Building the Kantorovich potential of five electrons on 12 sites of a square lattice

A finite lattice model has five electrons, at most one per site. The sites are A (2,0), B (3,0), C (0,1), D (2,1), E (3,1), F (4,1), G (0,2), H (1,2), J (2,2), K (3,2), L (4,2), M (3,3):

      A B
  C   D E F
  G H J K L
        M

The softened Coulomb pair energy 500/√(r² + 9) is rounded to w = 158, 151, 139, 134, 121, 118, 115, 107, 100, 98 at squared distances r² = 1, 2, 4, 5, 8, 9, 10, 13, 16, 17. The mean occupations are ρ = A 0.7, B 0.5, C 0.9, D 0.5, E 0.3, F 0.2, G 0.7, H 0.5, J 0.3, K 0.2, L 0.1, M 0.1. A plan is a mixture of configurations (lists of occupied sites) with these means, and V is the least mean repulsion of any plan. No quantum state with these occupations has less.

The pair energies are
    B   C   D   E   F   G   H   J   K   L   M
A 158 134 158 151 134 121 134 139 134 121 115
B     115 151 158 151 107 121 134 139 134 118
C         139 118 100 158 151 134 115  98 107
D             158 139 134 151 158 151 134 134
E                 158 115 134 151 158 151 139
F                      98 115 134 151 158 134
G                         158 139 118 100 115
H                             158 139 118 134
J                                 158 139 151
K                                     158 158
L                                         151

Given any potential u on the sites, call a configuration's repulsion minus its sum of u its net energy. If c is the lowest of the 792 net energies, averaging gives V ≥ c + Σ u_i ρ_i. Start from the Hartree potential Σ_{j≠i} w_ij ρ_j, rounded: u = A 595, B 596, C 546, D 660, E 655, F 602, G 567, H 640, J 673, K 651, L 601, M 611. The lowest is DFHJM, with c = 1408 − 660 − 602 − 640 − 673 − 611 = −1778, so V ≥ −1778 + 3023 = 1245.

If every lowest configuration has at most k electrons in a set S, but ρ(S) > k, raising u on S by δ gains δ(ρ(S) − k), until a fuller configuration ties. Each step scans many sets for an S with a large gain. It lists the configurations that are lowest, then one that ties with them soonest and its present net energy.
1. S = ACD has ρ = 2.1 but gets 1 from DFHJM. CDFJM has 2 there, at 1330 − 546 − 660 − 602 − 673 − 611 = −1762, so δ = 16. Now u = (611, 596, 562, 676, 655, 602, 567, 640, 673, 651, 601, 611), c = −1794, V ≥ 1262.6.
2. S = CG has ρ = 1.6 but gets at most 1 from CDFJM, DFHJM. CDFGM has 2 there, at 1258 − 562 − 676 − 602 − 567 − 611 = −1760, so δ = 34. Now u = (611, 596, 596, 676, 655, 602, 601, 640, 673, 651, 601, 611), c = −1828, V ≥ 1283.
3. S = ABCGH has ρ = 3.3 but gets at most 2 from CDFGM, CDFJM. BCEGM has 3 there, at 1250 − 596 − 596 − 655 − 601 − 611 = −1809, so δ = 19. Now u = (630, 615, 615, 676, 655, 602, 620, 659, 673, 651, 601, 611), c = −1866, V ≥ 1307.7.
4. S = ABCDEGHJ has ρ = 4.4 but gets at most 4 from BCEGM, BCGJL, CDFGM. BCEGJ has 5 there, at 1329 − 615 − 615 − 655 − 620 − 673 = −1849, so δ = 17. Now u = (647, 632, 632, 693, 672, 602, 637, 676, 690, 651, 601, 611), c = −1934, V ≥ 1314.5.
5. S = ACDGHJK has ρ = 3.8 but gets at most 3 from BCEGJ, BCEGM, BCGJL. ADGHL has 4 there, at 1329 − 647 − 693 − 637 − 676 − 601 = −1925, so δ = 9. Now u = (656, 632, 641, 702, 672, 602, 646, 685, 699, 660, 601, 611), c = −1961, V ≥ 1321.7.
6. S = ABCD has ρ = 2.6 but gets 2 from ADGHL, ADGJL, BCEGJ, BCGJK, BCGJL. BCDGK has 3 there, at 1327 − 632 − 641 − 702 − 646 − 660 = −1954, so δ = 7. Now u = (663, 639, 648, 709, 672, 602, 646, 685, 699, 660, 601, 611), c = −1975, V ≥ 1325.9.
7. S = ABCFGH has ρ = 3.5 but gets at most 3 from ADGHL, ADGJL, BCDGK, BCDGM, BCEGJ, BCGJK, BCGJL. ACFGJ has 4 there, at 1291 − 663 − 648 − 602 − 646 − 699 = −1967, so δ = 8. Now u = (671, 647, 656, 709, 672, 610, 654, 693, 699, 660, 601, 611), c = −1999, V ≥ 1329.9.
8. S = ACEHKM has ρ = 2.7 but gets at most 2 from ACFGJ, ADGHL, BCDGK, BCDGM, BCEGJ, BCGJK, BCGJL. ABGHK has 3 there, at 1329 − 671 − 647 − 654 − 693 − 660 = −1996, so δ = 3. Now u = (674, 647, 659, 709, 675, 610, 654, 696, 699, 663, 601, 614), c = −2005, V ≥ 1332.
9. S = ABCDEF has ρ = 3.1 but gets at most 3 from ABGHK, ACFGJ, ACFHJ, ADGHL, BCDGK, BCDGM, BCEGJ, BCGJK. ACDFH has 4 there, at 1355 − 674 − 659 − 709 − 610 − 696 = −1993, so δ = 12. Now u = (686, 659, 671, 721, 687, 622, 654, 696, 699, 663, 601, 614), c = −2041, V ≥ 1333.2.
10. S = GHL has ρ = 1.3 but gets 1 from ACDFH, ACFGJ, ACFHJ, BCDGK, BCDGM, BCEGJ. ACDHL has 2 there, at 1338 − 686 − 671 − 721 − 696 − 601 = −2037, so δ = 4. Now u = (686, 659, 671, 721, 687, 622, 658, 700, 699, 663, 605, 614), c = −2045, V ≥ 1334.4.
11. S = ABCGH has ρ = 3.3 but gets 3 from ACDFH, ACDHL, ACFGJ, ACFHJ, ADFGH, BCDGK, BCDGM, BCEGJ. ABCHM has 4 there, at 1287 − 686 − 659 − 671 − 700 − 614 = −2043, so δ = 2. Now u = (688, 661, 673, 721, 687, 622, 660, 702, 699, 663, 605, 614), c = −2051, V ≥ 1335.
12. S = ABCDGHJ has ρ = 4.1 but gets 4 from ABCHM, ACDFH, ACDHL, ACFGJ, ACFHJ, ADFGH, BCDGK, BCDGM, BCEGJ. ABCHJ has 5 there, at 1378 − 688 − 661 − 673 − 702 − 699 = −2045, so δ = 6. Now u = (694, 667, 679, 727, 687, 622, 666, 708, 705, 663, 605, 614), c = −2075, V ≥ 1335.6.
13. S = ACEGHK has ρ = 3.3 but gets at most 3 from ABCHJ, ABCHM, ACDFH, ACDHL, ACFGJ, ACFHJ, ADFGH, BCDGJ, BCDGK, BCDGM, BCEGJ. BCEGH has 4 there, at 1335 − 667 − 679 − 687 − 666 − 708 = −2072, so δ = 3. Now u = (697, 667, 682, 727, 690, 622, 669, 711, 705, 666, 605, 614), c = −2084, V ≥ 1336.5.
14. S = AEK has ρ = 1.2 but gets 1 from ABCHJ, ABCHM, ACDFH, ACDHL, ACFGJ, ACFHJ, ADFGH, BCDGK, BCEGH, BCEGJ. ABCHK has 2 there, at 1340 − 697 − 667 − 682 − 711 − 666 = −2083, so δ = 1. Now u = (698, 667, 682, 727, 691, 622, 669, 711, 705, 667, 605, 614), c = −2085, V ≥ 1336.7.

No set is short now, yet the lowest configurations still can't be mixed into ρ. Maximizing over all potentials at once, a linear program, gives u = (699, 668, 682, 727, 691, 622, 669, 710, 704, 666, 605, 613), c = −2085 and V ≥ 1336.8. Its lowest configurations do yield a plan, which attains that bound:
probability | configuration | repulsion | sum of u
0.2 | ACEGJ | 134 + 151 + 121 + 139 + 118 + 158 + 134 + 115 + 151 + 139 = 1360 | 3445
0.2 | BCDGK | 115 + 151 + 107 + 139 + 139 + 158 + 115 + 134 + 151 + 118 = 1327 | 3412
0.1 | ABCHJ | 158 + 134 + 134 + 139 + 115 + 121 + 134 + 151 + 134 + 158 = 1378 | 3463
0.1 | ABCHM | 158 + 134 + 134 + 115 + 115 + 121 + 118 + 151 + 107 + 134 = 1287 | 3372
0.1 | ACDFH | 134 + 158 + 134 + 134 + 139 + 100 + 151 + 139 + 151 + 115 = 1355 | 3440
0.1 | ACDGL | 134 + 158 + 121 + 121 + 139 + 158 + 98 + 134 + 134 + 100 = 1297 | 3382
0.1 | ADFGH | 158 + 134 + 121 + 134 + 139 + 134 + 151 + 98 + 115 + 158 = 1342 | 3427
0.1 | BCEGH | 115 + 158 + 107 + 121 + 118 + 158 + 151 + 115 + 134 + 158 = 1335 | 3420
Hence V = 0.2·1360 + 0.2·1327 + 0.1·1378 + 0.1·1287 + 0.1·1355 + 0.1·1297 + 0.1·1342 + 0.1·1335 = 1336.8, which is 174.54 below the mean field, Σ_{i<j} w_ij ρ_i ρ_j = 1511.34. Relative to that 174.54, the gap was 53% initially, 17% after step 3, 4.0% after step 7, 1.0% after step 11 and 0.057% after step 14.

Since c doesn't depend on ρ, the same u is a tangent bound for every other density:
charge moved | tangent bound | exact | an optimal plan
0.1 from B to C | 1336.8 + 0.1·14 = 1338.2 | 1339.4 | 0.2 ACDGK + 0.2 BCEGH + 0.1 ABCHM + 0.1 ACDFH + 0.1 ACDHL + 0.1 ACEGJ + 0.1 ACFGJ + 0.1 BCDGJ
0.2 from G to B | 1336.8 − 0.2·1 = 1336.6 | 1338.4 | 0.2 ABCHK + 0.2 ACDFH + 0.2 BCEGJ + 0.1 ABCHM + 0.1 ABDGJ + 0.1 ACDGL + 0.1 BCDEG
0.3 from E to B | 1336.8 − 0.3·23 = 1329.9 | 1331.5 | 0.2 ABCHJ + 0.2 BCDGK + 0.1 ABCGJ + 0.1 ABCHM + 0.1 ABDGH + 0.1 ACDFG + 0.1 ACDGL + 0.1 BCFGH
0.4 from C to L | 1336.8 − 0.4·77 = 1306 | 1315.8 | 0.2 ABGHL + 0.2 ACEGK + 0.2 ADFGJ + 0.2 BCDHL + 0.1 ADGJL + 0.1 BCEHM